Uncertainty principles compared for a quartic potential with a 1/r⁴ core in three dimensions

(a) A particle in three dimensions has H = −∇² + V with V = r⁴/2 + 1/(4r⁴) (ħ²/2m = 1). E₀ is its lowest energy. Find which inequalities for the kinetic energy T bound E₀, and how well.
(b) As in (a), with V = 2r⁴ + 1/(4r⁴).
(c) As in (a), with V = 9r⁴ + 1/(4r⁴).

Bounds are rounded outwards (lower ones down, upper ones up). Gaps and percentages come from the rounded numbers as printed.

(a) The ground state has no node, so work among radial states. Here ∇²ψ = ψ″ + 2ψ′/r, with weight r².

The radial field r^q has divergence (q + 2)r^(q − 1), so Cauchy–Schwarz gives 4T⟨r^(2q)⟩ ≥ (q + 2)²⟨r^(q − 1)⟩². The power means ⟨r^k⟩^(1/k) grow with k.

Hardy, q = −1. T ≥ (1/4)⟨1/r²⟩, so H ≥ U = r⁴/2 + 1/(4r²) + 1/(4r⁴), and
  r⁴(U − 39/40) = r⁸/2 − 39r⁴/40 + r²/4 + 1/4 = r²(r² − 9/10)²(r²/2 + 9/10) + (6/25)(r² − 1)² + r²/1000 + 1/100 ≥ 0
gives E₀ ≥ 39/40 > 0.97.

Coulomb, q = 0. With s = 1/⟨1/r⟩, T ≥ 1/s², while ⟨r⁴⟩ ≥ s⁴ and ⟨1/r⁴⟩ ≥ 1/s⁴. So ⟨H⟩ ≥ F = s⁴/2 + 1/s² + 1/(4s⁴), and
  s⁴(F − 985/576) = s⁸/2 − 985s⁴/576 + s² + 1/4 = (s² − 9/8)²(s⁴/2 + 9s²/8 + 217/1152) + 95/8192 ≥ 0
gives E₀ ≥ 985/576 > 1.71.

Heisenberg, q = 1. With s = √⟨r²⟩, T ≥ 9/(4s²), while ⟨r⁴⟩ ≥ s⁴ and ⟨1/r⁴⟩ ≥ 1/s⁴. So ⟨H⟩ ≥ F = s⁴/2 + 9/(4s²) + 1/(4s⁴), and
  s⁴(F − 1907/704) = s⁸/2 − 1907s⁴/704 + 9s²/4 + 1/4 = (s² − 11/8)²(s⁴/2 + 11s²/8 + 179/1408) + 79/8192 ≥ 0
gives E₀ ≥ 1907/704 > 2.70.

Upper bound. The mean energy of any trial state is at least E₀. Take ψ = φ = r^(3/2) e^(−r²), so that ψ′/φ = 3/(2r) − 2r. Averaging over the normalized φ², ⟨rⁿ⁺²⟩/⟨rⁿ⟩ = (n + 6)/4, so ⟨1/r⁴⟩ = 2, ⟨1/r²⟩ = 1, ⟨r²⟩ = 3/2 and ⟨r⁴⟩ = 3. Then
  kinetic = ⟨4r² − 6 + 9/(4r²)⟩ = 6 − 6 + 9/4 = 9/4
  potential = ⟨r⁴/2 + 1/(4r⁴)⟩ = 3/2 + 1/2 = 2
and E₀ ≤ 9/4 + 2 = 17/4 = 4.25.

So 2.70 ≤ E₀ ≤ 4.25, a gap of 44% of the zero-point energy (3.49). Numerically (uncertified) E₀ ≈ 4.194. On the same scale the lower bounds 0.97, 1.71 and 2.70 miss it by 92%, 71% and 43%, and the upper by 1.6%.

(b) Hardy, q = −1. T ≥ (1/4)⟨1/r²⟩, so H ≥ U = 2r⁴ + 1/(4r²) + 1/(4r⁴), and
  r⁴(U − 29/16) = 2r⁸ − 29r⁴/16 + r²/4 + 1/4 = (r² − 5/8)²(2r⁴ + 5r²/2 + 55/224) + (2/7)(r² − 47/64)² ≥ 0
gives E₀ ≥ 29/16 > 1.81.

Coulomb, q = 0. With s = 1/⟨1/r⟩, T ≥ 1/s², while ⟨r⁴⟩ ≥ s⁴ and ⟨1/r⁴⟩ ≥ 1/s⁴. So ⟨H⟩ ≥ F = 2s⁴ + 1/s² + 1/(4s⁴), and
  s⁴(F − 23/8) = 2s⁸ − 23s⁴/8 + s² + 1/4 = (s² − 3/4)²(2s⁴ + 80s²/27 + 4/9) + s⁶/27 ≥ 0
gives E₀ ≥ 23/8 > 2.87.

Heisenberg, q = 1. With s = √⟨r²⟩, T ≥ 9/(4s²), while ⟨r⁴⟩ ≥ s⁴ and ⟨1/r⁴⟩ ≥ 1/s⁴. So ⟨H⟩ ≥ F = 2s⁴ + 9/(4s²) + 1/(4s⁴), and
  s⁴(F − 22/5) = 2s⁸ − 22s⁴/5 + 9s²/4 + 1/4 = s²(s² − 7/8)²(2s² + 7/2) + (31/160)(s² − 275/248)² + 747/63488 ≥ 0
gives E₀ ≥ 22/5 = 4.4.

Upper bound. Take ψ = φ = r^(3/2) e^(−3r²/2), so that ψ′/φ = 3/(2r) − 3r. Averaging over the normalized φ², ⟨rⁿ⁺²⟩/⟨rⁿ⟩ = (n + 6)/6, so ⟨1/r⁴⟩ = 9/2, ⟨1/r²⟩ = 3/2, ⟨r²⟩ = 1 and ⟨r⁴⟩ = 4/3. Then
  kinetic = ⟨9r² − 9 + 9/(4r²)⟩ = 9 − 9 + 27/8 = 27/8
  potential = ⟨2r⁴ + 1/(4r⁴)⟩ = 8/3 + 9/8 = 91/24
and E₀ ≤ 27/8 + 91/24 = 43/6 < 7.17.

So 4.40 ≤ E₀ ≤ 7.17, a gap of 49% of the zero-point energy (5.67). Numerically (uncertified) E₀ ≈ 7.086. On the same scale the lower bounds 1.81, 2.87 and 4.40 miss it by 93%, 74% and 47%, and the upper by 1.5%.

(c) Hardy, q = −1. T ≥ (1/4)⟨1/r²⟩, so H ≥ U = 9r⁴ + 1/(4r²) + 1/(4r⁴), and
  r⁴(U − 143/40) = 9r⁸ − 143r⁴/40 + r²/4 + 1/4 = (r² − 5/12)²(9r⁴ + 15r²/2 + 9/80) + (r² − 23/48)² + 1/1152 ≥ 0
gives E₀ ≥ 143/40 > 3.57.

Coulomb, q = 0. With s = 1/⟨1/r⟩, T ≥ 1/s², while ⟨r⁴⟩ ≥ s⁴ and ⟨1/r⁴⟩ ≥ 1/s⁴. So ⟨H⟩ ≥ F = 9s⁴ + 1/s² + 1/(4s⁴), and
  s⁴(F − 31/6) = 9s⁸ − 31s⁴/6 + s² + 1/4 = (s² − 1/2)²(9s⁴ + 9s² + 1/4) + (4/3)(s² − 3/8)² ≥ 0
gives E₀ ≥ 31/6 > 5.16.

Heisenberg, q = 1. With s = √⟨r²⟩, T ≥ 9/(4s²), while ⟨r⁴⟩ ≥ s⁴ and ⟨1/r⁴⟩ ≥ 1/s⁴. So ⟨H⟩ ≥ F = 9s⁴ + 9/(4s²) + 1/(4s⁴), and
  s⁴(F − 15/2) = 9s⁸ − 15s⁴/2 + 9s²/4 + 1/4 = s²(s² − 11/20)²(9s² + 99/10) + (267/400)(s² − 3/5)² + 9s²/160 + 97/10000 ≥ 0
gives E₀ ≥ 15/2 = 7.5.

Upper bound. Take ψ = φ = r² e^(−21r²/8), so that ψ′/φ = 2/r − 21r/4. Averaging over the normalized φ², ⟨rⁿ⁺²⟩/⟨rⁿ⟩ = 2(n + 7)/21, so ⟨1/r⁴⟩ = 147/20, ⟨1/r²⟩ = 21/10, ⟨r²⟩ = 2/3 and ⟨r⁴⟩ = 4/7. Then
  kinetic = ⟨441r²/16 − 21 + 4/r²⟩ = 147/8 − 21 + 42/5 = 231/40
  potential = ⟨9r⁴ + 1/(4r⁴)⟩ = 36/7 + 147/80 = 3909/560
and E₀ ≤ 231/40 + 3909/560 = 7143/560 < 12.76.

So 7.50 ≤ E₀ ≤ 12.76, a gap of 55% of the zero-point energy (9.64). Numerically (uncertified) E₀ ≈ 12.642. On the same scale the lower bounds 3.57, 5.16 and 7.50 miss it by 94%, 78% and 53%, and the upper by 1.2%.